Four bosons on a ring with two barriers

Four bosons (ħ = m = 1) move in the continuum on a ring of circumference 16, with −8 ≤ x ≤ 8, in the potential v(x) = 0.5χ[−4.25, −3.75] + χ[3.5, 4.5], where χ is 1 on its interval and 0 elsewhere. They have the Gaussian repulsion w(r) = exp(−4r²) along the chord r = (16/π)|sin(πΔx/16)|. E is the lowest level without flux. What does a flux Φ of half a quantum do?

Bounds, including those on one-particle levels, are rounded outwards (lower ones down, upper ones up). Gaps come from the printed numbers.

The lowest one-particle levels are:
Φ | orbital | free wavenumber | energy to first order in v | certified at least
0 | 1 | 0 | 0 + 0.078 | 0.036
0 | 2, 3 | ±(1/8)π | 0.077 + 0.078 ± 0.076 | 0.078, 0.175
0 | 4, 5 | ±(1/4)π | 0.308 + 0.078 ± 0.071 | 0.314, 0.441
½ | 1, 2 | ±(1/16)π | 0.019 + 0.078 ± 0.046 | 0.042, 0.065
Dropping w gives E ≥ 4 × 0.036 = 0.144.

A preliminary trial state gives E ≤ 0.39. Bazley's inequality w ≥ P[P(w + c)⁻¹P]⁻¹P − c holds for any projection P and shift c > 0. If P keeps the orbital products with energy under the cutoff 0.39 + 6c, all others stay at or above 0.39, and a finite matrix gives the bound. Projected singly, the pairs in the orbitals (1,1,1,1), even or odd under exchange, would trade means for harmonic means:
pair | number | ⟨w⟩ | 1/⟨1/(w + 0.05)⟩ − 0.05
(1,1) even | 6 | 0.067 | 0.007
First order is about 0.144 + 6 × 0.067 ≈ 0.546. The cutoff 0.69 keeps 26 states and gives 0.196. The best trial state's main configurations in the first eight orbitals have these uncertified weights.
orbitals | energy | in that matrix's lowest state | in the best trial state
(1,1,1,1) | 4 × 0.036 = 0.144 | 0.9640 | 0.6965
(1,1,2,2) | 2 × 0.036 + 2 × 0.078 = 0.228 | 0.0281 | 0.1302
(1,1,1,3) | 3 × 0.036 + 0.175 = 0.283 | 0.0038 | 0.0400
(1,1,3,3) | 2 × 0.036 + 2 × 0.175 = 0.422 | 0.0024 | 0.0307
(1,2,3,4) | 0.036 + 0.078 + 0.175 + 0.314 = 0.603 | 0.0001 | 0.0192
(2,2,2,2) | 4 × 0.078 = 0.312 | 0.0004 | 0.0182
(1,1,4,4) | 2 × 0.036 + 2 × 0.314 = 0.700 | left out | 0.0151
all others | – | 0.0012 | 0.0501

Rayleigh–Ritz gives upper bounds, and gaps are relative to w's effect, 0.227.
c | cutoff | states | lower | upper | gap | time
0.05 | 0.69 | 26 | 0.19 | 0.42 | 101% | 60 ms
0.15 | 1.29 | 90 | 0.25 | 0.39 | 62% | 90 ms
0.3 | 2.19 | 243 | 0.299 | 0.379 | 35% | 0.17 s
0.7 | 4.59 | 997 | 0.344 | 0.371 | 12% | 0.87 s
So 0.344 ≤ E ≤ 0.371. The trial state has ⟨Σw⟩ ≈ 0.139 and largest natural occupations 3.401, 0.383, 0.119, 0.057.

The same method encloses the other state.
state | bound without w | main orbitals and weight | lower | upper | minus E
lowest level at Φ = ½ | 0.168 | (1,1,1,1), 53% | 0.376 | 0.404 | [0.005, 0.060]
The flux raises the ground state by between 0.005 and 0.060.

Other repulsions give:
w | ground state at Φ = 0 | at Φ = ½ | shift
0.1 exp(−4r²) | [0.1803, 0.1820] | [0.2055, 0.2074] | [0.0235, 0.0271]
0.25 exp(−4r²) | [0.2192, 0.2266] | [0.2464, 0.2547] | [0.0198, 0.0355]
0.5 exp(−4r²) | [0.266, 0.287] | [0.296, 0.317] | [0.009, 0.051]
1.5 exp(−4r²) | [0.373, 0.433] | [0.406, 0.465] | [−0.027, 0.092]